Quantum Max Cut on a 3-regular graph with 8 vertices and 12 edges

On 8 qubits, hᵢⱼ = (1 − SWAPᵢⱼ)/2 projects on a singlet. Bound the top eigenvalue λ of Σ hᵢⱼ over the 12 edges 1–2, 1–3, 1–8, 2–3, 2–4, 3–4, 4–5, 5–6, 5–7, 6–7, 6–8, 7–8.

Bounds are rounded outwards (lower ones down, upper ones up). Percentages come from the printed bounds, and the share of λ that the matching achieves is rounded down.

Any state's score bounds λ from below. A maximum cut, {1,4,6,7} | {2,3,5,8}, misses 2–3, 6–7, and scores 10/2 as a product state. Singlets on the matching 1–3, 2–4, 5–7, 6–8 leave 1/4 on the other edges, and score 4 + 8/4 = 6.

From above, a star of d edges has Σh ≤ (d+1)/2, so the positive parts of 2⟨h⟩ − 1 form a fractional matching. Its dual, yᵢ + yⱼ ≥ 1 with y = 1/2 on every vertex, gives λ ≤ (12 + 4)/2 = 8.

Squares of Hermitian operators are nonnegative, and expand by h² = h and {hᵢⱼ, hᵢₖ} = (hᵢⱼ + hᵢₖ − hⱼₖ)/2. Images are under the 16 symmetries generated by (6 7), (2 3), (1 4)(5 8) and (1 5)(2 6)(3 7)(4 8).
  (7 − 4(h₁₂ + h₁₃) − 3h₁₈)² = 49 − 26(h₁₂ + h₁₃) − 21h₁₈ − 8h₂₃ − 6(h₂₈ + h₃₈), weight 1, 4 images
  (9 − 5(h₁₂ + h₁₃) − 3h₁₈)² = 81 − 45(h₁₂ + h₁₃) − 30h₁₈ − 12.5h₂₃ − 7.5(h₂₈ + h₃₈), weight 1, 4 images
  (3 − 2(h₁₂ + h₁₃ + h₂₃))² = 9 − 6(h₁₂ + h₁₃ + h₂₃), weight 5, 4 images
The weighted sum is ≥ 0, with constant 4×49 + 4×81 + 4×5×9 = 700. Dropping non-edges, each coefficient of −h should reach 101:
  8 edges like 1–2: 26 + 45 + 5×6 = 101
  1–8, 4–5: 2×21 + 2×30 = 102
  2–3, 6–7: 2×8 + 2×12.5 + 2×5×6 = 101
So λ ≤ 700/101 < 6.9307.

Diagonalization certifies 6.72095 ≤ λ ≤ 6.72096. Measured from the lower end, the stars are 19% off and these squares 3.1%. At level k of a hierarchy, a semidefinite program finds the best sum of squares of degree-k polynomials in Paulis or swaps:
  Pauli level 1 (7 moments): λ ≤ 9.0001, 34% off
  swap level 1 (38 moments): λ ≤ 6.7552, 0.51% off
  Pauli level 2 (38 moments): λ ≤ 6.7292, 0.12% off
  swap level 1 plus products of two edges (73 moments): λ ≤ 6.72096, <0.001% off

Uncertified ⟨h⟩ at swap level 1 (in brackets, the top eigenstate), for one edge of each symmetry class: 0.70 (0.72) on 1–2, 0.51 (0.48) on 1–8, 0.05 (0.00) on 2–3.

Total spin 4 scores 0. For each lower total spin S, the top eigenvalue, and its bound from swap level 1 with ⟨hS²⟩ = S(S+1)⟨h⟩ imposed:
  S = 3, irrep [7,1], dimension 8 − 1 = 7: x/2 ≈ 2.618, where x² − 6x + 4 = 0; bound 2.668
  S = 2, irrep [6,2], dimension 28 − 8 = 20: x/2 ≈ 4.798, where x⁴ − 24x³ + 198x² − 632x + 560 = 0; bound 4.908
  S = 1, irrep [5,3], dimension 56 − 28 = 28: 6.066; bound 6.234
  S = 0, irrep [4,4], dimension 70 − 56 = 14: x/2 ≈ 6.721, where x⁴ − 30x³ + 300x² − 1136x + 1280 = 0; bound 6.756
Only S = 0 has a bound reaching λ.

By the printed squares alone, the matching achieves 6/6.9307 ≥ 86.5% of λ.